The order of the levels of the Hulthén potential

In the continuum in three dimensions, H = −½∇² + V(r) in atomic units, with V(r) = −0.025/(e^(0.025r) − 1). A level's label starts with its number of radial nodes plus ℓ + 1. In what order do the lowest levels come, and how short a proof does each step have?

Bounds are rounded outwards (lower ones down, upper ones up), and each staircase's heights away from the curve that it bounds, sometimes with an extra margin. Gaps between levels come from the printed numbers.

At a fixed energy ε, w = √r times the radial function obeys w″ = Qw in the variable ln r, with Q = (ℓ + ½)² + 2r²(V − ε). By Sturm's theorem its zeros count the sector's levels below ε, and raising Q can only remove zeros. So a staircase above Q can prove that one level is below ε, and a staircase below Q that the next is above. The table lists consecutive levels from a validated integration, with the running number of states, not counting spin. It then gives the gap to the next level, between the middles of their intervals and relative to the lower one's binding energy, a separating ε, and the fewest steps found for the two staircases, with at most 60 each and round radii.

level | E between | states | gap | ε | steps
1s | −0.4876 and −0.4875 | 1 | 77% | −0.23 | 5 + 4
2s | −0.1128126 and −0.1128124 | 2 | 0.046% | – | none found
2p | −0.1127605 and −0.1127604 | 5 | 61% | −0.08 | 6 + 6
3s | −0.0437587 and −0.0437586 | 6 | 0.12% | – | none found
3p | −0.0437069 and −0.0437068 | 9 | 0.24% | – | none found
3d | −0.043604 and −0.043603 | 14 | 54% | −0.032 | 6 + 9
4s | −0.0200001 and −0.0199999 | 15 | 0.26% | – | none found
4p | −0.0199490 and −0.0199489 | 18 | 0.51% | – | none found
4d | −0.019847 and −0.019846 | 23 | – | – | –

On a step of height ±k², let a be k times its length in ln r. Then y = w′/w becomes k(y + k tanh a)/(k + y tanh a) for +k², and k(y − k tan a)/(k + y tan a) for −k². A finite first step starts w at y = k, and the last step adds a zero if it's entered with y < −k. A wall is an infinitely high step, which starts w at zero or ends the count. Each row gives the radius where a step ends, its height (proved in interval arithmetic), a, the new y and the zeros so far. The proof itself uses unrounded a and y.

For 1s < −0.23, Q = 0.01(25 + 46r² − 5r²/(e^(0.025r) − 1)), and a staircase above Q must give at least one zero:
r | height | a | y | zeros
0.35 | 0.26 | – | 0.5099 | 0
0.83 | −0.39 | 0.5393 | 0.09149 | 0
3.3 | −1.07 | 1.428 | −4.393 | 0
6.5 | 7.72 | 1.883 | 3.415 | 1
∞ | wall | – | – | 1

For 2s > −0.23, Q = 0.01(25 + 46r² − 5r²/(e^(0.025r) − 1)), and a staircase below Q must give at most one zero:
r | height | a | y | zeros
0.105 | 0.04 | – | 0.2000 | 0
0.41 | −0.49 | 0.9535 | −0.5606 | 0
4.9 | −1.82 | 3.347 | −0.9211 | 1
∞ | 2.08 | – | k ≈ 1.442 | 1

For 2p < −0.08, Q = 2.25 + 0.16r² − 0.05r²/(e^(0.025r) − 1), and a staircase above Q must give at least one zero:
r | height | a | y | zeros
1.75 | 2.26 | – | 1.503 | 0
3.2 | −0.68 | 0.4977 | 0.5302 | 0
7.6 | −2.25 | 1.297 | −2.132 | 0
10 | 0.65 | 0.2213 | −4.613 | 0
15.5 | 15.31 | 1.715 | 9.011 | 1
∞ | wall | – | – | 1

For 3s > −0.08, Q = 0.01(25 + 16r² − 5r²/(e^(0.025r) − 1)), and a staircase below Q must give at most two zeros:
r | height | a | y | zeros
0.1 | 0.05 | – | 0.2236 | 0
0.31 | −0.36 | 0.6788 | −0.2002 | 0
0.71 | −1.08 | 0.8612 | −1.818 | 0
2.55 | −3.65 | 2.443 | −0.1182 | 1
11.5 | −5.18 | 3.428 | −0.8012 | 2
∞ | 1.55 | – | k ≈ 1.245 | 2

For 3d < −0.032, Q = 6.25 + 0.064r² − 0.05r²/(e^(0.025r) − 1), and a staircase above Q must give at least one zero:
r | height | a | y | zeros
3.4 | 6.26 | – | 2.502 | 0
5.4 | 0.48 | 0.3205 | 1.282 | 0
7.4 | −1.97 | 0.4422 | 0.4309 | 0
15.5 | −3.71 | 1.424 | −5.014 | 0
26.5 | 13.83 | 1.994 | 4.780 | 1
∞ | wall | – | – | 1

For 4s > −0.032, Q = 0.25 + 0.064r² − 0.05r²/(e^(0.025r) − 1), and a staircase below Q must give at most three zeros:
r | height | a | y | zeros
0.074 | 0.1 | – | 0.3162 | 0
0.225 | −0.2 | 0.4973 | 0.05309 | 0
0.43 | −0.6 | 0.5017 | −0.3583 | 0
0.85 | −1.4 | 0.8063 | −2.327 | 0
2.5 | −4.2 | 2.211 | 0.1684 | 1
3.8 | −6.1 | 1.034 | −3.574 | 1
20 | −11.2 | 5.558 | −0.3117 | 3
26 | −5 | 0.5867 | −1.982 | 3
∞ | 6.5 | – | k ≈ 2.550 | 3